A band-filling lower bound for the infinite-U Hubbard model on the simple cubic lattice at n = 1/4

Spin-½ electrons move on an infinite three-dimensional lattice, and the operators c are projected so that no site is doubly occupied. The bond vectors, in the lattice basis, are (1,0,0), (0,1,0), (0,0,1). Each site has six bonds.

  H = −Σ_bonds t T_ij,

with T_ij = Σ_σ (c†_iσ c_jσ + h.c.) and n_i = n_i↑ + n_i↓. Here t = 1. There are n = 1/4 electrons per site, and e is the ground-state energy per site. How well does Pauli's principle for the projected operators bound e?

Bounds are rounded outwards (lower ones down, upper ones up), and a tiny safety margin can shift even round values. Gaps come from the printed numbers.

All sites are equivalent, so a ground state averaged over lattice symmetries and spin rotations has ⟨n_iσ⟩ = 1/8. The projected operators obey {c_iσ, c†_jσ} = δ_ij (1 − n_i,−σ), so a level ε of the hopping matrix holds at most 7/8 of an electron of each spin. For any μ,
  e ≥ 0.25μ + 2 avg f(ε), with f = min(0, τ) and τ = (7/8)(ε − μ),
where avg is the mean over the levels.

The band is ε = −2 cos k₁ − 2 cos k₂ − 2 cos k₃. Let w sum the products of t over the walks of j steps from the origin to each site. By j:
    1: 1 on (−1,0,0), (0,−1,0), (0,0,−1), (0,0,1), (0,1,0), (1,0,0). Σw² = 6.
    2: 6 on (0,0,0); 2 on (−1,−1,0), (−1,0,−1), (−1,0,1), (−1,1,0), (0,−1,−1), (0,−1,1), (0,1,−1), (0,1,1), (1,−1,0), (1,0,−1), (1,0,1), (1,1,0); 1 on (−2,0,0), (0,−2,0), (0,0,−2), (0,0,2), (0,2,0), (2,0,0). Σw² = 90.
    3: 15 on 6 sites; 6 on 8 sites; 3 on 24 sites; 1 on 6 sites. Σw² = 1860.
    4: 90 on (0,0,0); 48 on 12 sites; 28 on 6 sites; 12 on 24 sites; 6 on 12 sites; 4 on 24 sites; 1 on 6 sites. Σw² = 44730.
    5: 310 on 6 sites; 180 on 8 sites; 110 on 24 sites; 45 on 6 sites; 30 on 24 sites; 20 on 24 sites; 10 on 24 sites; 5 on 24 sites; 1 on 6 sites. Σw² = 1172556.
    6: 1860 on (0,0,0); 1200 on 12 sites; 795 on 6 sites; 480 on 24 sites; 300 on 12 sites; 210 on 24 sites; 90 on 8 sites; 66 on 6 sites; 60 on 48 sites; 30 on 24 sites; 20 on 12 sites; 15 on 24 sites; 6 on 24 sites; 1 on 6 sites. Σw² = 32496156.
The moment M_j = avg ε^j is (−1)^j w at the start, and M_2j = Σw². So M_2 = 6, M_4 = 90, M_6 = 1860 and M_8 = 44730, and odd ones vanish.

A site's |t| add up to 6, so x = ε/6 lies in [−1, 1], and any polynomial p(x) ≤ f there gives a bound. It suffices that p ≤ 0 and p ≤ τ, which exact root isolation confirms. The mean of x^j is M_j/6^j, shown rounded where it is long.
  μ = −2.5: τ = 0.875ε + 2.1875, p = −2.249x² + 0.751x − 0.063, and −0.625 + 2(−0.063 − 2.249 × 1/6) gives e ≥ −1.5007.
  μ = −3: τ = 0.875ε + 2.625, p = −1.614x⁴ + 1.674x³ − 0.286x² − 0.077x − 0.004, and −0.75 + 2(−0.004 − 0.286 × 1/6 − 1.614 × 5/72) gives e ≥ −1.0775.
  μ = −2.8: τ = 0.875ε + 2.45, p = 2.499x⁶ − 0.879x⁵ − 3.934x⁴ + 2.415x³ + 0.046x² − 0.136x − 0.013, and −0.7 + 2(−0.013 + 0.046 × 1/6 − 3.934 × 5/72 + 2.499 × 0.039866) gives e ≥ −1.0579.
For the last, with each entry rounded from its exact value:
ε | τ | f | p
−6 | −2.800 | −2.800 | −2.802
−4.5 | −1.488 | −1.488 | −1.495
−3 | −0.175 | −0.175 | −0.415
−1.5 | 1.138 | 0 | −0.028
0 | 2.450 | 0 | −0.013
1.5 | 3.763 | 0 | −0.022
3 | 5.075 | 0 | −0.002
4.5 | 6.388 | 0 | −0.079
6 | 7.700 | 0 | −0.002

Upper bounds come from trial states. Uncorrelated sites, filled at random, have energy 0. A Fermi sea with one fixed spin direction on each site (a net spin of 0.12 per site) gives e ≤ −0.7827. Separate rods holding 2/3 of the bonds, in matrix-product states of bond dimension 50, give e ≤ −0.7179. A gap is the distance from a lower bound to −0.7827, relative to the energy 0.7827 gained over the uncorrelated sites.

Higher degrees use longer walks:
highest degree allowed | μ | lower bound | gap | seconds
2 | −2.5 | −1.5007 | 92% | 0.2
4 | −3 | −1.0775 | 38% | 0.1
6 | −2.8 | −1.0579 | 35% | 0.1
8 | −3.04 | −1.0236 | 31% | 0.2
12 | −2.72 | −0.9959 | 27% | 0.3
16 | −2.75 | −0.9835 | 26% | 0.3
24 | −2.7 | −0.9753 | 25% | 0.6

Without the projection, the degree-24 bound on the free band is −1.0147, a gap of 30%.

Anderson's bound instead spreads one cell of H − μN over equivalent terms of an operator h on the sites 001 010 011 012 021 111, numbered from 1, and takes its lowest level over all particle numbers. Sites are named by position, so 100 is the site at (1,0,0). The best weights, at μ = −3.59, round to
  h = −3(T_13 + T_23 + T_34 + T_35 + T_36)/5 + 1.54(n_1 + n_2 + n_4 + n_5 + n_6)/5 + 2.05 n_3.
With 0, 1, 2, … electrons the lowest levels are about 0.00, −0.421, −0.421, −0.02, 0.39, 0.81, 3.59. The proved minimum gives e ≥ −0.4206 − 3.59 × 0.25 = −1.3181.
Below, n varies, and new upper bounds are from mean-field states.
n | no projection | degree 24 | cluster | upper bound
1/8 | −0.5902 | −0.5836 | −0.7501 | −0.5017
1/4 | −1.0147 | −0.9753 | −1.3181 | −0.7827
1/2 | −1.5856 | −1.3724 | −1.5875 | −1.0014
3/4 | −1.9156 | −1.2217 | −1.2177 | −0.7827
7/8 | −1.9984 | −0.8334 | −0.7501 | −0.5017
The cluster beats the degree-24 bound at n = 3/4 and 7/8.

Result: −0.9753 ≤ e ≤ −0.7827, a gap of 25%. The lower bound comes from band filling at degree 24, by a separate certificate that is not shown.